Moment hierarchy for the mixed-field Ising antiferromagnet on a 1/12-depleted triangular lattice, J = (1, 1, 1, 1), g = 2.5, h = 2

Spins 1/2 with Pauli matrices X, Y, Z sit on an infinite triangular lattice with 1/12 of its sites removed. Its 2D cell has eleven sites (A1 to A3, B1, B2, C1 to C6), and C4(1,−1) is C4 shifted by (1,−1) cells. Each cell's 30 bonds form four symmetry classes:
class 1, J₁ = 1: A1–C1, A1–C2, A1–C4(1,−1), A1–C5(0,−1), A2–C2, A2–C3, A2–C4, A2–C6(−1,0), A3–C1, A3–C3, A3–C5, A3–C6 (making a connected net)
class 2, J₂ = 1: C1–C4(1,−1), C1–C6, C2–C5(0,−1), C2–C6(−1,0), C3–C4, C3–C5 (making hexagons)
class 3, J₃ = 1: A1–B1, A1–B2(0,−1), A2–B1, A2–B2(−1,0), A3–B1, A3–B2 (making a connected net)
class 4, J₄ = 1: B1–C1, B1–C2, B1–C3, B2–C4(1,0), B2–C5, B2–C6 (making three-arm stars)
H = Σ J ZᵢZⱼ − h Σ Xᵢ − g Σ Zᵢ counts each bond once, with g = 2.5 and h = 2. Bound the ground-state energy per site, e.

Bounds and proved ranges are rounded outwards (lower ends down, upper ends up). Gaps and percentages come from the printed numbers.

Let z₁, z₂, z₃, z₄ be the means of ⟨ZZ⟩ over each class, x(A), x(B), x(C) those of ⟨X⟩ over each letter's sites and m(A), m(B), m(C) those of ⟨Z⟩ over each letter's sites. Then e = (12/11)z₁ + (6/11)z₂ + (6/11)z₃ + (6/11)z₄ − (6/11)x(A) − (4/11)x(B) − (12/11)x(C) − (15/22)m(A) − (5/11)m(B) − (15/11)m(C). Squares give a first bound. Products are symmetrized, so that anticommuting strings cancel, and a string outside H is bounded by ±1.
Call A1 site 0 and C1, C2, C5(0,−1), C4(1,−1), B1, B2(0,−1) sites 1 to 6, with T₁ = Z₀Z₁+Z₀Z₂+Z₀Z₃+Z₀Z₄, T₂ = Z₀Z₅+Z₀Z₆, T₃ = X₀ and T₄ = Z₀. For V = −1.23 − 0.18 T₁ − 0.14 T₂ + T₃ + 0.5 T₄,
  0 ≤ V² = 1.5129 + 0.4428 T₁ + 0.3444 T₂ − 2.46 T₃ − 1.23 T₄ + 0.0324 T₁² + 0.0504 T₁T₂ − 0.36 T₁T₃ − 0.18 T₁T₄ + 0.0196 T₂² − 0.28 T₂T₃ − 0.14 T₂T₄ + T₃² + T₃T₄ + 0.25 T₄².
On average T₁ = 4z₁, T₂ = 2z₃, T₃ = x(A), T₄ = m(A), T₁² ≤ 12 + 4z₂, T₁T₂ ≤ 4 + 4z₄, T₁T₃ = 0, T₁T₄ = 4m(C), T₂² ≤ 4, T₂T₃ = 0, T₂T₄ = 2m(B), T₃² = 1, T₃T₄ = 0 and T₄² = 1, so 1.7712 z₁ + 0.1296 z₂ + 0.6888 z₃ + 0.2016 z₄ − 2.46 x(A) − 1.23 m(A) − 0.28 m(B) − 0.72 m(C) ≥ −3.4317.
Call B1 site 0 and A1, A2, A3, C1, C2, C3 sites 1 to 6, with T₁ = Z₀Z₁+Z₀Z₂+Z₀Z₃, T₂ = Z₀Z₄+Z₀Z₅+Z₀Z₆, T₃ = X₀ and T₄ = Z₀. For V = −1.2 − 0.15 T₁ − 0.12 T₂ + T₃ + 0.5 T₄,
  0 ≤ V² = 1.44 + 0.36 T₁ + 0.288 T₂ − 2.4 T₃ − 1.2 T₄ + 0.0225 T₁² + 0.036 T₁T₂ − 0.3 T₁T₃ − 0.15 T₁T₄ + 0.0144 T₂² − 0.24 T₂T₃ − 0.12 T₂T₄ + T₃² + T₃T₄ + 0.25 T₄².
On average T₁ = 3z₃, T₂ = 3z₄, T₃ = x(B), T₄ = m(B), T₁² ≤ 9, T₁T₂ ≤ 3 + 6z₁, T₁T₃ = 0, T₁T₄ = 3m(A), T₂² ≤ 9, T₂T₃ = 0, T₂T₄ = 3m(C), T₃² = 1, T₃T₄ = 0 and T₄² = 1, so 0.216 z₁ + 1.08 z₃ + 0.864 z₄ − 2.4 x(B) − 0.45 m(A) − 1.2 m(B) − 0.36 m(C) ≥ −3.1301.
Call C1 site 0 and A1, A3, C6, C4(1,−1), B1 sites 1 to 5, with T₁ = Z₀Z₁+Z₀Z₂, T₂ = Z₀Z₃+Z₀Z₄, T₃ = Z₀Z₅, T₄ = X₀ and T₅ = Z₀. For V = −1.43 − 0.28 T₁ − 0.23 T₂ − 0.35 T₃ + T₄ + 0.8 T₅,
  0 ≤ V² = 2.0449 + 0.8008 T₁ + 0.6578 T₂ + 1.001 T₃ − 2.86 T₄ − 2.288 T₅ + 0.0784 T₁² + 0.1288 T₁T₂ + 0.196 T₁T₃ − 0.56 T₁T₄ − 0.448 T₁T₅ + 0.0529 T₂² + 0.161 T₂T₃ − 0.46 T₂T₄ − 0.368 T₂T₅ + 0.1225 T₃² − 0.7 T₃T₄ − 0.56 T₃T₅ + T₄² + 1.6 T₄T₅ + 0.64 T₅².
On average T₁ = 2z₁, T₂ = 2z₂, T₃ = z₄, T₄ = x(C), T₅ = m(C), T₁² ≤ 4, T₁T₂ ≤ 2 + 2z₁, T₁T₃ = 2z₃, T₁T₄ = 0, T₁T₅ = 2m(A), T₂² ≤ 4, T₂T₃ ≤ 2, T₂T₄ = 0, T₂T₅ = 2m(C), T₃² = 1, T₃T₄ = 0, T₃T₅ = m(B), T₄² = 1, T₄T₅ = 0 and T₅² = 1, so 1.8592 z₁ + 1.3156 z₂ + 0.392 z₃ + 1.001 z₄ − 2.86 x(C) − 0.896 m(A) − 0.56 m(B) − 3.024 m(C) ≥ −4.9122.
Multiplying by 0.2112, 5/33 and 0.3814 and adding gives e ≥ −3.07255 + R, with the remainder R = −0.025 z₁ + 0.01632 z₂ + 0.08684 z₃ − 0.00982 z₄ − 0.02591 x(A) − 0.00011 x(C) − 0.01213 m(A) − 0.000008 m(B) − 0.00368 m(C) (rounded away from zero). Since z₁ ≤ 1, z₂ ≥ −1, z₃ ≥ −1, z₄ ≤ 1, x(A) ≤ 1, x(C) ≤ 1, m(A) ≤ 1, m(B) ≤ 1 and m(C) ≤ 1, R ≥ −0.17982. So e ≥ −3.2524.

Any state bounds e from above. These repeat a unit along the given cell vectors, perhaps with commuting or disjoint gates on top, so that interval arithmetic can evaluate them on the infinite lattice.
optimized unit | repeated by | e ≤
eleven unentangled spins | (1,0) (0,1) | −2.4993
eleven spins with 30 commuting gates exp(−iθSᶻSᶻ), one a bond, in local axes | (1,0) (0,1) | −2.5999
one 11-site cluster | (1,0) (0,1) | −2.5740
one 11-site cluster joined by two 4-site gates | (1,0) (0,1) | −2.6127

The matrix ⟨P†Q⟩ over any list of operators is positive semidefinite in every state. A ground state averaged over symmetries keeps its energy, so entries can be equated under translations and 12 point operations, and many vanish or coincide by spin symmetries and time reversal. Optimizing over the remaining entries, or moments, is a semidefinite program, whose dual certificate is verified in interval arithmetic. Lists are centred on A1, B1 and C1, with 1 included, and reach is the sum of an operator's sites' distances from the centre, in bonds. For example, with A1, C1, B1, C2 as sites 0 to 3, the matrix's real part includes
P \ Q | Z₀ | Z₁ | Z₂ | Z₃ | iY₀
Z₀ | 1 | z₁ | z₃ | z₁ | x(A)
Z₁ | z₁ | 1 | z₄ | ⟨Z₁Z₃⟩ | 0
Z₂ | z₃ | z₄ | 1 | z₄ | 0
Z₃ | z₁ | ⟨Z₁Z₃⟩ | z₄ | 1 | 0
iY₀ | x(A) | 0 | 0 | 0 | 1

rung | operators added (how many at each centre) | moments | e ≥ | relative gap to −2.6127 | seconds
1 | X, Y, Z to reach 1 (21+21+18); H's own bond strings to reach 1 (6+6+5) | 93 | −2.7077 | 3.6% | <0.1
2 | X, Y, Z to reach 2 (51+48+51); H's own bond strings to reach 4 (34+33+34) | 517 | −2.6618 | 1.9% | 0.2
3 | other Pauli strings on bonds to reach 1 (48+48+40) | 1343 | −2.6419 | 1.1% | 1
4 | X, Y, Z to reach 4 (165+156+165); H's own bond strings to reach 6 (72+66+73) | 4095 | −2.6321 | 0.74% | 17

Starting from rung 3's −2.6419, each group of operators is either dropped or extended by one shell, and the extensions' gains were used to choose rung 4:
operators | e ≥ if dropped | next reach (how many) | moments | e ≥ if extended
X, Y, Z | −2.6972 | 3 (99+93+99) | 2179 | −2.6345
H's own bond strings | −2.6433 | 5 (58+54+59) | 1832 | −2.6392
other Pauli strings on bonds | −2.6618 | 2 (96+96+72) | 2108 | −2.6399
Dropping X, Y, Z costs most, 0.0553 or 189% of that rung's gap. Of the extensions that were run, that of X, Y, Z gains most, 0.0074 or 25% of that rung's gap.

Rung 4 raises the −3.2524 worked out above to −2.6321, with a separate certificate that isn't printed. So −2.6321 ≤ e ≤ −2.6127, which is 0.1134 to 0.1328 below the unentangled state's −2.4993. Diagonalizing 11 sites with periods (1,0) (0,1) gives an uncertified −2.6457, which the lower bound rules out for the infinite lattice. Minimizing and maximizing a mean under rung 3 and e ≤ −2.6127 bounds it too.
symmetry-averaged mean | rung 4, uncertified | best trial state | proved range
z₁ | −0.107 | −0.114 | −0.363 to 0.110
z₂ | −0.010 | 0.054 | −0.380 to 0.283
z₃ | −0.144 | −0.115 | not run
z₄ | −0.004 | 0.056 | not run
x(A) | 0.886 | 0.919 | not run
x(B) | 0.834 | 0.853 | not run
x(C) | 0.833 | 0.849 | not run
m(A) | 0.102 | 0.034 | not run
m(B) | 0.323 | 0.377 | not run
m(C) | 0.379 | 0.406 | 0.150 to 0.584
ZZ on A1–A2 (2 steps) | 0.134 | not run | −0.076 to 0.531
ZZ on A1–C3 (2 steps) | 0.028 | not run | −0.276 to 0.300
ZZ on A1–B2 (3 steps) | −0.021 | not run | −0.435 to 0.234
ZZ on A1–C4 (3 steps) | −0.0003 | not run | not run
ZZ on A1–A1(1,0) (4 steps) | 0.040 | not run | not run

At other values of g, rung 3 and a state with commuting gates, its repeating unit and angles chosen afresh for each row, give these bounds, beside some of the rung's uncertified means:
g | e ≥ | e ≤ | relative gap | m(A) | m(B) | m(C) | ZZ on A1–A2
1 | −2.3392 | −2.2842 | 2.4% | 0.10 | 0.09 | 0.13 | 0.17
1.5 | −2.4111 | −2.3583 | 2.2% | 0.13 | 0.15 | 0.20 | 0.18
2 | −2.5118 | −2.4640 | 1.9% | 0.14 | 0.22 | 0.28 | 0.19
3 | −2.8012 | −2.7652 | 1.3% | 0.14 | 0.37 | 0.44 | 0.18
3.5 | −2.9896 | −2.9593 | 1.0% | 0.17 | 0.43 | 0.52 | 0.17
4.5 | −3.4525 | −3.4331 | 0.57% | 0.31 | 0.51 | 0.63 | 0.18